The mixture A₄B₃C₂ in a one-dimensional trap, with contact forces

Four bosons A of mass 3, three bosons B of mass 1 and two bosons C of mass 1 move in ℝ, each with p²/2m + ½mx² (ħ = ω = 1). A pair at distance r has V = 0.25δ(r) for AA, V = δ(r) for AB, V = −0.5δ(r) for AC, V = 0 for BB, V = −0.75δ(r) for BC and V = 0.25δ(r) for CC. E is the ground-state energy.

Bounds, including those on the pairs' levels, are rounded outwards (lower ones down, upper ones up). The gap and percentages come from the printed numbers.

The total mass is 12 + 3 + 2 = 17. Post's identity makes H − 1/2 a sum of pair terms ½wp² + ½kr² + V, with k = mm′/17 and w = (m + m′)²/(17mm′). For gδ(r) the lowest level is η√(wk), where 2Γ(¾ − η/2)/Γ(¼ − η/2) = −γ and γ = g/(w³k)^¼.
pair | number | k | w | √(wk) | γ | η | level ≥
AA | 6 | 9/17 | 4/17 | 0.3529 | 0.8675 | 0.8561 | 0.3021
AB | 12 | 3/17 | 16/51 | 0.2353 | 3.681 | 1.2356 | 0.2907
AC | 8 | 3/17 | 16/51 | 0.23529 | −1.840304 | −1.62687 | −0.3828
BB | 3 | 1/17 | 4/17 | 0.1176 | 0 | 0.5000 | 0.0588
BC | 6 | 1/17 | 4/17 | 0.117647 | −4.5078057 | −10.147904 | −1.1939
CC | 1 | 1/17 | 4/17 | 0.1176 | 1.503 | 1.0044 | 0.1181
So E ≥ 0.5 + 6 × 0.3021 + 12 × 0.2907 − 8 × 0.3828 + 3 × 0.0588 − 6 × 1.1939 + 0.1181 = −4.1303.

The internal kinetic energy of A₄, B₃ and C₂ can be reshared, since any normalized mix of pᵢ − P/N, pⱼ − P′/N′ and two species' relative momentum is conjugate to r, with P and P′ their total momenta. A share s from N bosons of total mass M gives like pairs w = 4s/M, and n unlike pairs √w = Σ√(s(N − 1)²/Mn) + √((M + M′)²/17MM′n). A gives 0.254 (was 12/17) to AA, 0.166 (was 3/17) to AB and 0.58 (was 2/17) to AC; B gives 0.236 (was 12/17) to AB, 0.013 (was 3/17) to BB and 0.751 (was 2/17) to BC; C gives 0.514 (was 12/17) to AC, 0.468 (was 3/17) to BC and 0.018 (was 2/17) to CC (0.15 s to optimize).
pair | w, rounded down | √(wk) | γ | η | level ≥
AA | 0.254 × 1/3 ≥ 0.084666 | 0.2117 | 1.867 | 1.0650 | 0.2254
AB | [√(0.166 × 1/16) + √(0.236 × 1/9) + √(25/816)]² ≥ 0.19256 | 0.1843 | 5.308 | 1.3066 | 0.2408
AC | [√(0.58 × 3/32) + √(0.514 × 1/16) + √(49/816)]² ≥ 0.43226 | 0.27619 | −1.44708 | −0.94965 | −0.2623
BB | 0.013 × 4/3 ≥ 0.017333 | 0.03193 | 0 | 0.5000 | 0.0159
BC | [√(0.751 × 2/9) + √(0.468 × 1/12) + √(25/612)]² ≥ 0.65305 | 0.1960 | −2.09635 | −2.1443 | −0.4203
CC | 0.018 × 2 ≥ 0.036000 | 0.04602 | 6.142 | 1.3302 | 0.0612
Now E ≥ 0.5 + 6 × 0.2254 + 12 × 0.2408 − 8 × 0.2623 + 3 × 0.0159 − 6 × 0.4203 + 0.0612 = 0.2307.

From above take exp(−½Σar²), with a = 0.41 for AA, 0.016 for AB, 0.4 for AC, 0.098 for BB, 0.13 for BC and 0.0096 for CC. A pair has ⟨r²⟩ = (1/2)R and ⟨δ⟩ = 1/√(πR), where R is its resistance in a network of conductances a. Modes within A have stiffness 4 × 0.41 + 3 × 0.016 + 2 × 0.4 = 2.488, within B have stiffness 4 × 0.016 + 3 × 0.098 + 2 × 0.13 = 0.618 and within C have stiffness 4 × 0.4 + 3 × 0.13 + 2 × 0.0096 = 2.0092. Energies are rounded up.
pair | R | (1/4)a(1/m + 1/m′) | (1/4)kR | ⟨V⟩ | all such pairs
AA | 2/2.488 ≈ 0.8039 | 0.0684 | 0.1064 | 0.1574 | 1.9932
AB | (3/4)/2.488 + (2/3)/0.618 + 1/0.8191 ≈ 2.601 | 0.0054 | 0.1148 | 0.3499 | 5.6412
AC | (3/4)/2.488 + (1/2)/2.0092 + 1/3.3541 ≈ 0.8484 | 0.1334 | 0.0375 | −0.3062 | −1.0824
BB | 2/0.618 ≈ 3.236 | 0.0490 | 0.0476 | 0 | 0.2898
BC | (2/3)/0.618 + (1/2)/2.0092 + 1/0.9611 ≈ 2.368 | 0.0650 | 0.0349 | −0.2749 | −1.0500
CC | 2/2.0092 ≈ 0.9954 | 0.0048 | 0.0147 | 0.1414 | 0.1609
With the centre of mass, E ≤ 6.4527.

So 0.2307 ≤ E ≤ 6.4527. The gap 6.2220 is 66% of the trial state's Σ|⟨V⟩| = 9.38, and resharing closed 41% of Post's. Gaussians of the unrounded widths overshoot the reshared levels by totals of 0.3884 for AA, 2.9089 for AB, 0.9677 for AC, 0.0991 for BB, 1.4955 for BC and 0.1039 for CC, leaving 0.2585 for the trial state's extra kinetic energy and rounding. Whether E is above the free 4.5 stays open.

Changing only AB gives:
V for AB | A's share to AB | Post | reshared | upper
−δ(r) | 0.774 | −26.693 | −18.653 | −9.418
0.5δ(r) | 0.117 | −4.624 | −0.071 | 4.103
2δ(r) | 0.207 | −3.791 | 0.446 | 10.089